A Delsarte–Yudin test of the axes through an eigenspace embedding of the point graph of a generalized quadrangle of order (4, 8) as a ground state of 1/r⁴ on ℝP¹¹⁹

N = 165 undirected axes in ℝ¹²⁰ act as classical particles. Two at an angle θ have the distance r = sin θ. The energy E sums 1/r⁴ over all 13530 pairs, and E₀ is its minimum. The candidate is the axes through the vertices of the point graph of a generalized quadrangle of order (4, 8), which is distance-regular with intersection array {36, 32; 1, 9}, projected on the eigenspace 3 of its adjacency matrix and normalized.

Bounds are rounded outwards (lower ones down, upper ones up). Unlike other decimals, differences from a bound (also as percentages) use its printed value.

A vertex has 36, 128 others at graph distances 1, 2. The eigenvalue equation for the inner products t_i at distance i reads 36t₁ = 3, 1 + 3t₁ + 32t₂ = 3t₁, so they are 1/12, −1/32. Their squares sum to 11/8 over all vertices, which confirms the dimension 165/(11/8) = 120. For axes these inner products are squared.

With t = cos²θ, a pair has f(t) = 1/(1 − t)². The zonal polynomials of ℝP¹¹⁹ are P₁ = (120t − 1)/119, P₂ = (15128t² − 732t + 3)/14399, P₃ = (666624t³ − 78120t² + 1860t − 5)/590359, … Decimals are calculated from unrounded values, and then rounded.
t | partners n | f | P₁ | P₂ | P₃
1/1024 | 128 | 1.00195599 | −113/15232 | 2491/15597568 | −5.5178×10⁻⁶
1/144 | 36 | 20736/20449 | −1/714 | −29/308448 | 281/37939104
So E/N = ½ Σ n f = 82.377812. The candidate's structure factors S_k = 1 + Σ n P_k are S₁ = 0, S₂ = 1.0171, S₃ = 0.99956, so it's a 1-design. Any configuration's S_k are sums of squares, and for h = Σ c_k P_k,
2E/N = 165c₀ − h(1) + Σ n (f − h) + Σ_(k≥1) c_k S_k.
A bound needs h ≤ f and c₁, c₂, … ≥ 0.

Interpolating f at its own 1/1024, 1/1024, 1/144, 1/144 gives Newton coefficients 1.00195599, 2.005870838, 3.035916265, 4.08026983, and h = 1.01731506 + 2.138920857 P₁ + 3.310178953 P₂ + 3.613467287 P₃. It proves E₀/N ≥ 78.888, and misses the candidate by (c₂S₂ + c₃S₃)/2 ≈ 3.49.

With S₁ = 0 the 164 partners have the mean t = 3/1312, so Jensen's inequality suggests a tangent nearby. At t = 1/437, f = 190969/190096 and f′ = 2.013793055, so the tangent is h = 1.016765803 + 1.997011446 P₁. The slack f − h = (190969/41440928)(t − 1/437)²(655 − 437t)/(1 − t)² is nonnegative on [0, 1). Hence E₀/N ≥ (165c₀ − h(1))/2 ≈ (165 × 1.016765803 − 572907/190096)/2, and
82.37629 ≤ E₀/N ≤ 82.37782.

These bounds differ by 0.00153, which is 0.15% of the 1.04 saved over random positions. Of the slack, 21.9% comes from t = 1/1024 and 78.1% from t = 1/144.